Onsager's lower bound for Rf¹⁹⁺

The rutherfordium ion Rf¹⁹⁺ has 85 electrons and a fixed nucleus, with H = Σᵢ(−½∇ᵢ² − 104/rᵢ) + W (continuum, nonrelativistic, atomic units), where W sums 1/rᵢⱼ over 3570 pairs. Bound its lowest energy E by replacing W with a one-electron potential.

Bounds are rounded outwards (lower ones down, upper ones up). Gaps and percentages come from the printed numbers.

The Hartree–Fock determinant [Xe] 4f¹⁴ 5d¹⁰ 5f⁷ ⁸S° gives E ≤ −34219. Its repulsion, 11485, is a spherical Hartree energy of 11999 less X = 514 for exchange and self-interaction. Dropping W leaves hydrogenic shells with 2, 8, 18, 32 and 25 electrons, so E ≥ −104²(2/2 + 8/8 + 18/18 + 32/32 + 25/50) = −48672.

Smear each electron into a unit cloud ∝ exp(−|x − xᵢ|²/s²). By Newton's theorem two clouds repel by at most 1/rᵢⱼ, and the 85 clouds minus any screening charge σ have positive Coulomb energy, a square that we drop. If σ is a sum of Gaussians with charges q and radii a,

W ≥ Σᵢu(rᵢ) − D,  u(r) = Σq erf(r/√(a² + s²))/r − 1/(√(2π)s),  D = ΣΣqq′/√(π(a² + a′²)).

The electrons are now independent, so E is at least the sum of the 85 lowest levels of −½∇² − 104/r + u, less D. One Gaussian, with q = 68.3, a = 0.18 and s = 0.048, makes u = 68.3 erf(r/√0.034704)/r − 1/(0.048√(2π)) and D = 68.3²/(0.18√(2π)) ≤ 10339.02. Sturm counts bound the levels from below, per electron: 1s² −5003.72, 2s² −961.40, 2p⁶ −957.28, 3s² −261.17, 3p⁶ −253.96, 3d¹⁰ −238.51, 4s² −93.56, 4p⁶ −88.09, 4d¹⁰ −76.31, 4f¹⁴ −56.10, 5s² −53.10, 5p⁶ −50.72, 5d¹⁰ −45.92, 5f⁷ −38.52, so E ≥ −25508.64 − 10339.02 ≥ −35848.

Mean radii run from 0.015 to 0.73, so let each electron take, at each r, the allowed s that makes u largest. Each row refits the parameters (the first four rows start from the later ones), and its gap is measured from −34219.

Gaussians in σ | total charge | allowed widths | E ≥ | gap | gap/X | seconds
1 | 68.3 | 0.048 | −35848 | 1629 | 3.17 | 0.8
5 | 84.78 | 0.038 | −35241 | 1022 | 1.99 | 0.7
4 | 85 | 0.023, 0.076 | −34896 | 677 | 1.32 | 0.9
5 | 84.8 | 0.017, 0.042, 0.11 | −34808 | 589 | 1.15 | 0.9
1 | 67.1 | all | −35562 | 1343 | 2.61 | 0.4
2 | 79.1 | all | −34820 | 601 | 1.17 | 0.5
3 | 83.5 | all | −34731 | 512 | 0.996 | 2
4 | 84.8 | all | −34717 | 498 | 0.969 | 2
5 | 84.9 | all | −34715 | 496 | 0.965 | 3

Of the first row's gap, more Gaussians alone remove 37%, free widths alone 18%, and both 70%.

With the single width 0.038, (q, a) = (0.68, 0.035), (4.1, 0.047), (14, 0.083), (33.1, 0.21), (32.9, 0.54) gives D ≤ 11369.15 and, per electron, the lower bounds 1s² −4915.04, 2s² −905.10, 2p⁶ −892.58, 3s² −251.35, 3p⁶ −240.96, 3d¹⁰ −217.48, 4s² −83.81, 4p⁶ −78.32, 4d¹⁰ −66.89, 4f¹⁴ −50.06, 5s² −36.79, 5p⁶ −34.40, 5d¹⁰ −29.81, 5f⁷ −23.91, so E ≥ −23871.75 − 11369.15 ≥ −35241.

The last row's (q, a) = (1.4, 0.013), (5.2, 0.036), (13.3, 0.088), (32.1, 0.21), (32.9, 0.54) gives D ≤ 11843.33 (the unrounded sum of self-energies near 60.1, 300, 802, 1957, 800 and cross terms near 215, 236, 241, 96.2, 821, 884, 357, 2116, 902, 2057). At a few radii, with one term for each Gaussian and the smeared electron's self-energy last, adding the terms as rounded:

r | best s | u(r) | screened charge 104 − ru
0.01 | 0.010 | 86 + 153 + 169 + 172 + 69 − 40 = 609 | 97.9
0.03 | 0.016 | 45 + 125 + 162 + 171 + 69 − 25 = 547 | 87.6
0.1 | 0.034 | 14.0 + 51.8 + 115.2 + 158.5 + 67.8 − 11.7 = 395.6 | 64.4
0.3 | 0.082 | 4.7 + 17.3 + 44.3 + 100.6 + 61.7 − 4.9 = 223.7 | 36.9
1 | 0.32 | 1.40 + 5.20 + 13.30 + 32.09 + 32.10 − 1.25 = 82.84 | 21.2

Its lowest levels, beside those of the bare nucleus:

subshell | electrons | −104²/2n² | level ≥ | running sum
1s | 2 | −5408 | −4814.12 | −9628.24
2s | 2 | −1352 | −875.52 | −11379.28
2p | 6 | −1352 | −853.29 | −16499.02
3s | 2 | −601 | −243.50 | −16986.02
3p | 6 | −601 | −231.86 | −18377.18
3d | 10 | −601 | −209.53 | −20472.48
4s | 2 | −338 | −77.92 | −20628.32
4p | 6 | −338 | −72.19 | −21061.46
4d | 10 | −338 | −61.24 | −21673.86
4f | 14 | −338 | −45.78 | −22314.78
5s | 2 | −216 | −29.38 | −22373.54
5p | 6 | −216 | −26.87 | −22534.76
5d | 10 | −216 | −22.25 | −22757.26
5f | 7 | −216 | −16.29 | −22871.29

So E ≥ −22871.29 − 11843.33 ≥ −34715, and the gap of 496 is 1.4% of the upper bound's size and 4.3% of the repulsion. Deleting each Gaussian in turn, without refitting, costs 61, 383, 1135, 2575 and 894.

Evaluating each step in the determinant splits the gap (uncertified):

source | first row | last row
smearing | 667 | 216
square: clouds about their mean | 385 | 275
square: that mean minus σ | 495 | 1
the rest: orbital relaxation, mesh and rounding | 82 | 4

The hole energy, u minus the potential of σ, stands in for exchange. Per electron:

orbital | ⟨r⟩ | s there | exchange | hole energy | ratio
1s | 0.015 | 0.012 | −36.8 | −55.9 | 1.5
2s | 0.060 | 0.024 | −15.6 | −26.9 | 1.7
2p | 0.051 | 0.022 | −15.5 | −29.8 | 1.9
3s | 0.15 | 0.046 | −8.17 | −14.8 | 1.8
3p | 0.14 | 0.044 | −8.05 | −15.6 | 1.9
3d | 0.12 | 0.039 | −7.93 | −16.5 | 2.1
4s | 0.31 | 0.085 | −4.48 | −8.17 | 1.8
4p | 0.31 | 0.085 | −4.33 | −8.32 | 1.9
4d | 0.30 | 0.082 | −4.08 | −8.43 | 2.1
4f | 0.28 | 0.077 | −3.70 | −8.51 | 2.3
5s | 0.61 | 0.17 | −2.20 | −4.17 | 1.9
5p | 0.63 | 0.18 | −2.05 | −4.10 | 2.0
5d | 0.66 | 0.19 | −1.74 | −3.87 | 2.2
5f | 0.73 | 0.21 | −1.48 | −3.40 | 2.3

Summed over the determinant's electrons, hole energies overshoot exchange by 38, 108, 144, 142 and 51 in shells n = 1, 2, 3, 4 and 5. The gap is 32 times the 5f orbital's binding energy, 15.4, far too coarse for ionization energies.